Squares of differential operators for a position-dependent mass

(a) On the line, with p = −i d/dx, let H = 2px²p + p² + 4x⁴ + x. Enclose E₀, the infimum of ⟨H⟩.
(b) As in (a), with H = 2px²p + p² + 4x⁴ + 2x.
(c) As in (a), with H = 2px²p + p² + 4x⁴ + 4x.

Bounds are rounded outwards (lower ones down, upper ones up). Gaps and percentages come from the rounded numbers as printed.

(a) H is real, so take ψ real. Products are reduced by parts: ∫fψψ′ = −½∫f′ψ².

The squares
  4‖x²ψ − (1/10)ψ′ − (7/20)ψ‖² = ⟨(1/25)p² + 4x⁴ − (14/5)x² + (4/5)x + 49/100⟩
  2‖xψ′‖² = ⟨2px²p⟩
  (24/25)‖ψ′ + (5/3)xψ + (1/16)ψ‖² = ⟨(24/25)p² + (8/3)x² + (1/5)x − 1277/800⟩
  (2/15)‖xψ‖² = ⟨(2/15)x²⟩
add up to ⟨H − 177/160⟩, so E₀ ≥ 177/160 > 1.106.

Mixing xψ′ into the squares does better:
  4‖x²ψ + (7/10)xψ′ − (1/40)ψ′ + (1/5)ψ‖² = ⟨(49/25)px²p − (7/50)pxp + (1/400)p² + 4x⁴ − (34/5)x² + (1/5)x − 2/5⟩
  (1/25)‖xψ′ + (7/4)ψ′ + 5xψ + ψ‖² = ⟨(1/25)px²p + (7/50)pxp + (49/400)p² + x² − 7/20⟩
  (7/8)‖ψ′ + (18/7)xψ + (6/35)ψ‖² = ⟨(7/8)p² + (81/14)x² + (27/35)x − 1557/700⟩
  (1/70)‖xψ + ψ‖² = ⟨(1/70)x² + (1/35)x + 1/70⟩
These add up to ⟨H − 74/25⟩, so E₀ ≥ 74/25 = 2.96.

The state e^(−7x²/6) has ⟨px²p⟩ = 3/4, ⟨p²⟩ = 7/6, ⟨x⁴⟩ = 27/196 and ⟨x⟩ = 0, so E₀ ≤ 3/2 + 7/6 + 27/49 = 473/147 < 3.218.

So 2.960 ≤ E₀ ≤ 3.218, a gap of 11% of the height above the least value of H's Weyl symbol (2.43). Numerically (uncertified) E₀ ≈ 3.1312. On the same scale the lower bounds 1.106 and 2.960 miss it by 83% and 7.0%, and the upper by 3.6%.

(b) The squares
  4‖x²ψ − (3/16)ψ′ − (11/32)ψ‖² = ⟨(9/64)p² + 4x⁴ − (11/4)x² + (3/2)x + 121/256⟩
  2‖xψ′‖² = ⟨2px²p⟩
  (55/64)‖ψ′ + (96/55)xψ + (3/22)ψ‖² = ⟨(55/64)p² + (144/55)x² + (9/22)x − 4179/2816⟩
  (29/220)‖xψ + (10/29)ψ‖² = ⟨(29/220)x² + (1/11)x + 5/319⟩
add up to ⟨H − 231/232⟩, so E₀ ≥ 231/232 > 0.99.

Mixing xψ′ into the squares does better:
  4‖x²ψ + (113/160)xψ′ + (23/160)ψ‖² = ⟨(12769/6400)px²p + 4x⁴ − (293/40)x² − 207/640⟩
  (31/6400)‖xψ′ + (160/31)xψ + (121/31)ψ‖² = ⟨(31/6400)px²p + (4/31)x² + (9/62)x + 1089/19840⟩
  ‖ψ′ + (107/40)xψ + (7/20)ψ‖² = ⟨p² + (11449/1600)x² + (749/400)x − 1021/400⟩
  (2001/49600)‖xψ − (146/667)ψ‖² = ⟨(2001/49600)x² − (219/12400)x + 15987/8270800⟩
These add up to ⟨H − 37607/13340⟩, so E₀ ≥ 37607/13340 > 2.81.

The state e^(−6(x + 1/5)²/5) has ⟨px²p⟩ = 399/500, ⟨p²⟩ = 6/5, ⟨x⁴⟩ = 21817/120000 and ⟨x⟩ = −1/5, so E₀ ≤ 399/250 + 6/5 + 21817/30000 − 2/5 = 93697/30000 < 3.13.

So 2.81 ≤ E₀ ≤ 3.13, a gap of 12% of the height above the least value of H's Weyl symbol (2.78). Numerically (uncertified) E₀ ≈ 3.031. On the same scale the lower bounds 0.99 and 2.81 miss it by 73% and 7.9%, and the upper by 3.6%.

(c) The squares
  4‖x²ψ − (3/10)ψ′ − (3/10)ψ‖² = ⟨(9/25)p² + 4x⁴ − (12/5)x² + (12/5)x + 9/25⟩
  2‖xψ′‖² = ⟨2px²p⟩
  (16/25)‖ψ′ + (15/8)xψ + (11/16)ψ‖² = ⟨(16/25)p² + (9/4)x² + (33/20)x − 359/400⟩
  (3/20)‖xψ − (1/6)ψ‖² = ⟨(3/20)x² − (1/20)x + 1/240⟩
add up to ⟨H − 8/15⟩, so E₀ ≥ 8/15 > 0.533.

Mixing xψ′ into the squares does better:
  4‖x²ψ + (2/3)xψ′ + (1/12)ψ‖² = ⟨(16/9)px²p + 4x⁴ − (22/3)x² − 7/36⟩
  (2/9)‖xψ′ + (1/2)ψ‖² = ⟨(2/9)px²p − 1/18⟩
  ‖ψ′ + (8/3)xψ + (2/3)ψ‖² = ⟨p² + (64/9)x² + (32/9)x − 20/9⟩
  (2/9)‖xψ + ψ‖² = ⟨(2/9)x² + (4/9)x + 2/9⟩
These add up to ⟨H − 9/4⟩, so E₀ ≥ 9/4 = 2.25.

The state e^(−5(x + 1/4)²/4) has ⟨px²p⟩ = 53/64, ⟨p²⟩ = 5/4, ⟨x⁴⟩ = 1273/6400 and ⟨x⟩ = −1/4, so E₀ ≤ 53/32 + 5/4 + 1273/1600 − 1 = 4323/1600 < 2.702.

So 2.250 ≤ E₀ ≤ 2.702, a gap of 13% of the height above the least value of H's Weyl symbol (3.53). Numerically (uncertified) E₀ ≈ 2.6402. On the same scale the lower bounds 0.533 and 2.250 miss it by 60% and 11%, and the upper by 1.8%.